A sum of squares for three coupled anharmonic coordinates

(a) A particle in three dimensions has H = −∇² + V with V = 4x⁴ − x²y²/4 + x²z² + y⁴/2 + 9y²z² + 2z⁴ + 9y² (ħ²/2m = 1). E₀ is its lowest energy. Enclose E₀ between a sum of squares and a Gaussian.
(b) As in (a), with V = 4x⁴ − x²y²/4 + 2x²z² + y⁴/2 + 9y²z² + 2z⁴ + 9y².
(c) As in (a), with V = 4x⁴ − x²y²/4 + 4x²z² + y⁴/2 + 9y²z² + 2z⁴ + 9y².

Bounds are rounded outwards (lower ones down, upper ones up). Gaps and percentages come from the rounded numbers as printed.

(a) For any real vector field W, H = ΣAᵢ†Aᵢ + U with Aᵢ = ∂ᵢ + Wᵢ and U = V + div W − |W|². So E₀ ≥ min U.

W = (3x/2, 3y/2, 3z/2) has div W = 9/2 and |W|² = 9x²/4 + 9y²/4 + 9z²/4, so
  U = 4x⁴ − x²y²/4 + x²z² + y⁴/2 + 9y²z² + 2z⁴ − 9x²/4 + 27y²/4 − 9z²/4 + 9/2
    = 4(x² − 9y²/32 + z²/8 − 9/32)² + (47/256)(y² + 36z²/47 + 15/47)² + (86/47)(z² − 9/16)² + 2x²y² + 9y²z² + 6y² + 459/128
and E₀ ≥ 459/128 > 3.58.

W = (7x/4, 25y/8, 3z/2) has div W = 51/8 and |W|² = 49x²/16 + 625y²/64 + 9z²/4, so
  U = 4x⁴ − x²y²/4 + x²z² + y⁴/2 + 9y²z² + 2z⁴ − 49x²/16 − 49y²/64 − 9z²/4 + 51/8
    = 4(x² − y²/16 + z²/8 − 49/128)² + (31/64)(y² + 58z²/31 − 245/248)² + (15/62)(z² − 19/120)² + x²y²/4 + 29y²z²/4 + 40781/7680
and E₀ ≥ 40781/7680 > 5.31.

Upper bound. Let ψ² be Gaussian with variances (α, β, δ) and mean 0, so that its kinetic energy is 1/(4α) + 1/(4β) + 1/(4δ). Here ⟨V⟩ = 12α² − αβ/4 + αδ + 3β²/2 + 9βδ + 6δ² + 9β. With α = 3/16, β = 5/32 and δ = 1/4, E₀ ≤ (4/3 + 8/5 + 1) + (27/64 − 15/2048 + 3/64 + 75/2048 + 45/128 + 3/8 + 45/32) = 50413/7680 < 6.57.

So 5.31 ≤ E₀ ≤ 6.57, a gap of 20% of the zero-point energy. Numerically (uncertified) E₀ ≈ 6.461. On the same scale the lower bounds 3.58 and 5.31 miss it by 45% and 18%, and the upper by 1.7%.

(b) W = (2x, 2y, 2z) has div W = 6 and |W|² = 4x² + 4y² + 4z², so
  U = 4x⁴ − x²y²/4 + 2x²z² + y⁴/2 + 9y²z² + 2z⁴ − 4x² + 5y² − 4z² + 6
    = 4(x² − 5y²/32 + z²/4 − 1/2)² + (103/256)(y² + 40z²/103 − 80/103)² + (174/103)(z² − 71/87)² + x²y² + 9y²z² + 5y² + 316/87
and E₀ ≥ 316/87 > 3.63.

W = (5x/3, 19y/6, 5z/3) has div W = 13/2 and |W|² = 25x²/9 + 361y²/36 + 25z²/9, so
  U = 4x⁴ − x²y²/4 + 2x²z² + y⁴/2 + 9y²z² + 2z⁴ − 25x²/9 − 37y²/36 − 25z²/9 + 13/2
    = 4(x² − y²/32 + z²/4 − 25/72)² + (127/256)(y² + 232z²/127 − 428/381)² + (12/127)(z² − 1/4)² + 29y²z²/4 + 1745/324
and E₀ ≥ 1745/324 > 5.38.

Upper bound. Here ⟨V⟩ = 12α² − αβ/4 + 2αδ + 3β²/2 + 9βδ + 6δ² + 9β. With α = 1/5, β = 3/20 and δ = 1/5, E₀ ≤ (5/4 + 5/3 + 5/4) + (12/25 − 3/400 + 2/25 + 27/800 + 27/100 + 6/25 + 27/20) = 15871/2400 < 6.62.

So 5.38 ≤ E₀ ≤ 6.62, a gap of 19% of the zero-point energy. Numerically (uncertified) E₀ ≈ 6.514. On the same scale the lower bounds 3.63 and 5.38 miss it by 44% and 17%, and the upper by 1.6%.

(c) W = (2x, 2y, 2z) has div W = 6 and |W|² = 4x² + 4y² + 4z², so
  U = 4x⁴ − x²y²/4 + 4x²z² + y⁴/2 + 9y²z² + 2z⁴ − 4x² + 5y² − 4z² + 6
    = 4(x² − 9y²/32 + z²/2 − 1/2)² + (47/256)(y² + 16z²/47 − 16/47)² + (46/47)(z² − 1)² + 2x²y² + 10y²z² + 4y² + 4
and E₀ ≥ 4.

W = (7x/4, 25y/8, 13z/8) has div W = 13/2 and |W|² = 49x²/16 + 625y²/64 + 169z²/64, so
  U = 4x⁴ − x²y²/4 + 4x²z² + y⁴/2 + 9y²z² + 2z⁴ − 49x²/16 − 49y²/64 − 169z²/64 + 13/2
    = 4(x² − y²/32 + 15z²/32 − 49/128)² + (127/256)(y² + 175z²/127 − 441/508)² + (91/508)(z² − 37/728)² + x²z²/4 + 31y²z²/4 + 16131/2912
and E₀ ≥ 16131/2912 > 5.53.

Upper bound. Here ⟨V⟩ = 12α² − αβ/4 + 4αδ + 3β²/2 + 9βδ + 6δ² + 9β. With α = 1/5, β = 3/20 and δ = 1/5, E₀ ≤ (5/4 + 5/3 + 5/4) + (12/25 − 3/400 + 4/25 + 27/800 + 27/100 + 6/25 + 27/20) = 16063/2400 < 6.70.

So 5.53 ≤ E₀ ≤ 6.70, a gap of 18% of the zero-point energy. Numerically (uncertified) E₀ ≈ 6.613. On the same scale the lower bounds 4.00 and 5.53 miss it by 40% and 16%, and the upper by 1.3%.